Delsarte–Yudin bounds for 65 pure states on ℂP⁴ with the frame potential (1 − r²)⁴

N = 65 pure states of a system with 5 levels act as classical particles. Unit vectors x and y have the distance r = √(1 − |⟨x,y⟩|²). The energy E sums (1 − r²)⁴ over all 2080 pairs, and E₀ is its minimum.

Bounds are rounded outwards (lower ones down, upper ones up). Gaps come from the printed bounds, and shares of the gap are rounded so that they add up.

With t = |⟨x,y⟩|², a pair has f(t) = t⁴. The zonal polynomials of ℂP⁴ are P₁ = (5t − 1)/4, P₂ = (21t² − 12t + 1)/10, P₃ = (84t³ − 84t² + 21t − 1)/20, P₄ = (330t⁴ − 480t³ + 216t² − 32t + 1)/35, … By the addition theorem, each structure factor S_k = 1 + (2/65) Σ_pairs P_k(t) is a sum of squares. For h = Σ c_k P_k,
E = 2112.5 c₀ − 32.5 h(1) + Σ_pairs (f − h) + 32.5 Σ_(k≥1) c_k S_k,
so E₀ ≥ 2112.5 c₀ − 32.5 h(1) if h ≤ f and c₁, c₂, … ≥ 0.

Where should h touch f? The uniform moments are ⟨t^j⟩ = 1/5, 1/15, 1/35, … If S₁ to S_m vanished, a particle's 64 partners would have Σ t^j = 65⟨t^j⟩ − 1 = 12, 10/3, 6/7, … up to j = m. Rule m, the Gauss or Radau quadrature for these sums, puts w partners at each root t of a polynomial. As f's derivatives are nonnegative, its Hermite interpolant there is an h ≤ f. Each has c_k ≥ 0, and proves E₀ ≥ 32.5 Σ w f. The last column is the rule's own 1 + Σ w P_(m+1)(t), which no real configuration can make negative. All entries are calculated from the unrounded t and w.
m | polynomial | t (w) | f(t) | lower bound | S_(m+1)
1 | 16t − 3 | 3/16 (64) | 0.001236 | 2.57 | −2.3
2 | t(18t − 5) | 0 (20.8), 5/18 (43.2) | 0, 0.005954 | 8.35 | 0.29
At m = 3, 84t² − 18t − 1 has a root outside (0, 1). Rule 2 has S₄ = 2.2, S₅ = 0.27, S₆ = 1.2, S₇ = 0.98, S₈ = 1.0, and nothing negative up to k = 14, so by duality those degrees add nothing.

For an explicit h of degree 2, round the nodes to 0, 0.28, 0.28 (doubled where h is tangent). Calculated unrounded and shown to 5 decimals, f's divided differences are
order 0: 0, 0.00615, 0.00615
order 1: 0.02195, 0.08781
order 2: 0.2352
h = 0.02195t + 0.2352t(t − 0.28)
= −0.0439t + 0.2352t²
= 0.0069 + 0.0724 P₁ + 0.112 P₂.
Here f − h = t(t − 0.28)² f⁽³⁾(ξ)/6 ≥ 0, h(1) = 0.1913 and E₀ ≥ 8.3.

The best of 1000 numerical descents has, numerically, 15 kinds of site, with t from 0 to 0.371. Its verified energy gives 8.35 ≤ E₀ ≤ 9.41. Relative to the upper bound, the gap is 73% at degree 1 and 11% at 2.

Of the remaining gap of 1.06, Σ (f − h) supplies 89.5% (all shares are uncertified, and from unrounded values). Here the trial's pairs are assigned to the relaxed optimum's nearest shell in t:
r | partners, relaxed | partners, trial | share of gap
0.850 | 43.2 | 42.25 | 64.0%
1.000 | 20.8 | 21.75 | 25.5%
The S_k supply 10.5%. Forbidding P_k at degree 2 adds the last column to the relative gap. A 0 means zero within the solvers' tolerance.
k | c_k | relaxed S_k | trial S_k | share of gap | loss
1 | 0.0715 | 0 | 0.0010 | 0.2% | 89%
2 | 0.110 | 0 | 0.030 | 10.3% | 62%

No slack term can exceed the gap, so a ground state has S₁ ≤ 1.06/(32.5c₁) ≤ 0.46.